The best order of 6 unequal ions on a ring

6 classical particles move on a circle of radius 1: 1 of kind A (charge q = 1), 1 of kind B (charge q = 2), 1 of kind C (charge q = 3), 2 of kind D (charge q = 4) and 1 of kind E (charge q = 9). A pair at chord distance r adds qq′/r. Find the order in the ground state, and enclose its energy E₀.

Bounds, including the cost of other orders, are rounded outwards (lower ones down, upper ones up), and the closest rival's energy down and its slack up. Percentages come from the printed bounds.

Clusters first. Each pair is best off diametrically opposite, which gives AB 1 × 1, AC 1 × 1.5, AD 2 × 2, AE 1 × 4.5, BC 1 × 3, BD 2 × 4, BE 1 × 9, CD 2 × 6, CE 1 × 13.5, DD 1 × 8, DE 2 × 18. So E₀ ≥ 100.5. The sum of a triple's three such pair energies has the minimum (certified as below) ABC 6.228 (×1), ABD 7.859 (×2), ABE 15.824 (×1), ACD 10.611 (×2), ACE 21.231 (×1), ADD 13.321 (×1), ADE 26.573 (×2), BCD 14.893 (×2), BCE 28.524 (×1), BDD 18.276 (×1), BDE 34.671 (×2), CDD 23.051 (×1), CDE 42.503 (×2), DDE 50.162 (×1). Each pair lies in 4 triples, and dividing the total by 4 gives E₀ ≥ 112.70. The 15 clusters of 4, divided by 6, give 122.53. The 6 clusters of 5, divided by 4, give 130.89.

In a fixed cyclic order a pair's angle θ stays between 0 and 2π, and with r = 2 sin(θ/2) its energy has a second derivative of at least (1/8)qq′. Under shifts δ with Σqδ = 0, the pairs' Taylor terms ½ × (1/8)qq′(δ − δ′)² add up to (23/16)Σqδ², as Σq = 23. So trial angles with net torques G (per radian) bound their whole order by E ≥ E_trial − Σ (4/23)G²/q. Take ADCDBE at 0, 46.5, 106.2, 165.9, 220, 294.8 degrees. For each later particle, a row gives the distance, the pair energy and the torque on that particle, each calculated from the angles.
A₁ | 0.789, 5.066577, 5.896 | 1.599, 1.875739, 0.704 | 1.985, 2.015236, 0.125 | 1.879, 1.064178, −0.194 | 1.078, 8.352346, −6.53
D₂ | 0.995, 12.054703, 10.503 | 1.727, 9.265742, 2.707 | 1.997, 4.006444, 0.114 | 1.655, 21.750406, −7.377
C₃ | 0.995, 12.054703, 10.503 | 1.675, 3.581154, 1.167 | 1.994, 13.538108, −0.509
D₄ | 0.91, 8.795696, 8.613 | 1.804, 19.951026, 4.769
B₅ | 1.215, 14.817843, 9.69
particle | G | slack
A₁ | −0.001 | 1.74×10⁻⁷
D₂ | −0.051 | 0.000113
C₃ | 0.046 | 0.000123
D₄ | −0.047 | 9.60×10⁻⁵
B₅ | 0.01 | 8.70×10⁻⁶
E₆ | 0.043 | 3.57×10⁻⁵
The rows' pair energies sum to 18.374076 + 47.077295 + 29.173965 + 28.746722 + 14.817843. The minimum for ADCDBE is therefore in [138.18952, 138.18991].

trial for ADCDBE | lower | upper | gap/E₀
equal spacing | 129 | 140 | 8.0%
equilibrium rounded to 5° | 138.127 | 138.206 | 0.057%
equilibrium rounded to 1° | 138.180 | 138.193 | 0.0094%
equilibrium rounded to 0.1° | 138.18952 | 138.18991 | 0.00028%
Measured from the final upper bound, the cluster bounds leave 27%, 18%, 11% and 5.3%.

The closest rival, ACDDBE, taken at 0, 41, 100.8, 166.5, 220.8, 295.7, has the torques 0.005, 0.002, −0.027, 0.0003, 0.022, −0.002, so it can't go below its energy less its slack, 138.19697 − 0.00008 = 138.19689. Certifying all 30 orders (up to rotation and reflection) at their equilibria, in interval arithmetic, took 0.03 s. The table has the lowest 14 and the highest two.
rank | order | spacings, each to the nearest degree | E, at least
1 | ADCDBE | 46, 60, 60, 54, 75, 65 | 138.189842
2 | ACDDBE | 41, 60, 66, 54, 75, 64 | 138.19696
3 | ADDCBE | 47, 66, 60, 48, 74, 65 | 138.2100
4 | ADBDCE | 46, 53, 53, 61, 83, 65 | 138.299
5 | ADDBCE | 47, 66, 52, 48, 82, 65 | 138.315
6 | ABDDCE | 35, 52, 66, 61, 83, 63 | 138.332
7 | ADBECD | 44, 54, 75, 83, 61, 44 | 138.350
8 | ACEBDD | 40, 82, 75, 54, 65, 44 | 138.371
9 | ACDBDE | 41, 59, 53, 53, 90, 64 | 138.405
10 | ABECDD | 34, 73, 83, 61, 65, 43 | 138.425
11 | ABDCDE | 35, 52, 59, 60, 90, 63 | 138.444
12 | ADCBDE | 46, 59, 47, 53, 90, 65 | 138.450
13 | ADCBED | 44, 59, 48, 74, 90, 45 | 138.460
14 | ADBCDE | 46, 52, 47, 60, 90, 65 | 138.463
29 | ABCDED | 32, 46, 60, 90, 89, 43 | 138.886
30 | ABDEDC | 32, 52, 89, 90, 59, 38 | 138.926
The first equilibrium's energy is at most 138.189843. So 138.189842 ≤ E₀ ≤ 138.189843, and the ground state is ADCDBE. Any inequivalent order costs at least 0.0071 more, about 0.0051% of E₀.